Two proposed lower bounds for BHe⁶⁺ at R = 0.36

In atomic units and in the continuum, h = −∇²/2 − 5/r₁ − 2/r₂, with the centres fixed 0.36 apart. E is its lowest level.
Test these claims.
(a) By Teller's theorem the total energy, with the repulsion 10/0.36, is at least that of the separated parts, so E ≥ −25/2 − 10/0.36.
(b) Each centre binds the electron by at most its own 1s energy, so E ≥ −25/2 − 2.

Final and intermediate bounds are rounded outwards (lower ones down, upper ones up) unless marked otherwise, with their coefficients and those of P rounded in the safe direction. The gap comes from the printed bounds.

1. A bound that holds. Put ξ = (r₁ + r₂)/0.36, η = (r₂ − r₁)/0.36, x = (1 − η)/2 and ψ = (ξ + c)^σ·e^(βη − pξ)P(x), with σ = 2.52/(2p) − 1. Then hψ/ψ + 2p²/0.36² = (GP/P − f)/(2r₁r₂), where y = 1/(ξ + c),
f = σ[2pc + σ + 1 − 2(p(c² − 1) + cσ)y + (σ − 1)(c² − 1)y²] and GP = x(1 − x)(4(p² − β²)P + 4βP′ − P″) + (1 − 2x)((2β − 1.08)P − P′).
By Barta's inequality, P > 0 and GP ≥ P·max f prove that h is at least −2p²/R², with R the distance between the centres. P comes from the power series, and a polynomial is nonnegative on [0, 1] if its coefficients' running sums are.
At p = 1.09, σ = 2.52/2.18 − 1 ≈ 0.15596, and c = 0.9 gives f ≤ 0.487 + 0.021y + 0.026y² ≤ 0.506 for 0 < y ≤ 1/1.9.
With β = 0.5, P = 1 − 0.59x + 0.47x² − 0.05x³ + 0.08x⁴ has GP − 0.506P = 0.004 + 0.01814x − 0.006136x² + 0.022044x³ + 0.533872x⁴ − 0.139388x⁵ − 0.300192x⁶, with running sums 0.004, 0.02214, 0.016004, 0.038048, 0.57192, 0.432532, 0.13234.
So E ≥ −2·1.09²/0.36² = −11881/648 ≥ −18.335.

2. A trial state. Take e^(−1.02ξ)Y with Y = 1 + 0.7η + 0.35η². The volume element is (ξ² − η²)dξ dη. So for charges Z₁ and Z₂ and a decay rate w in ξ, ⟨h⟩ = 2⟨w²(ξ² − 1) + (1 − η²)Y′²/Y² − R(Z₁ + Z₂)ξ − R(Z₁ − Z₂)η⟩/(R²⟨ξ² − η²⟩), with separate averages over ξ and η. The weight e^(−2.04ξ) on ξ > 1 gives ⟨ξ⟩ = 76/51 and ⟨ξ²⟩ = 6401/2601. Also
Y² = 1 + 1.4η + 1.19η² + 0.49η³ + 0.1225η⁴ and (1 − η²)Y′² = 0.49 + 0.98η − 0.98η³ − 0.49η⁴.
The weight Y² has mean 8527/6000 on |η| < 1, and gives ⟨η⟩ = 3388/8527, ⟨η²⟩ = 3533/8527 and ⟨(1 − η²)Y′²/Y²⟩ = 2352/8527. So
⟨h⟩ ≈ 2(1.02²·1.46098 + 0.275830 − 2.52·1.49020 − 1.08·0.397326)/(0.36²(2.46098 − 0.414331)), and ⟨h⟩ ≤ −18.010.

3. The claims.
(a) comes to −40.277 (rounded up). That's true, as E ≥ −18.335, but the argument fails. Teller's theorem is about the Thomas–Fermi functional, not the Schrödinger equation.
(b) comes to −14.5, and is false: the trial state lies at least 3.51 below it. Each 1s energy uses the whole kinetic energy, and h has it only once.

Result: −18.335 ≤ E ≤ −18.01. The gap is 1.8% of the trial state's total binding, 18.01.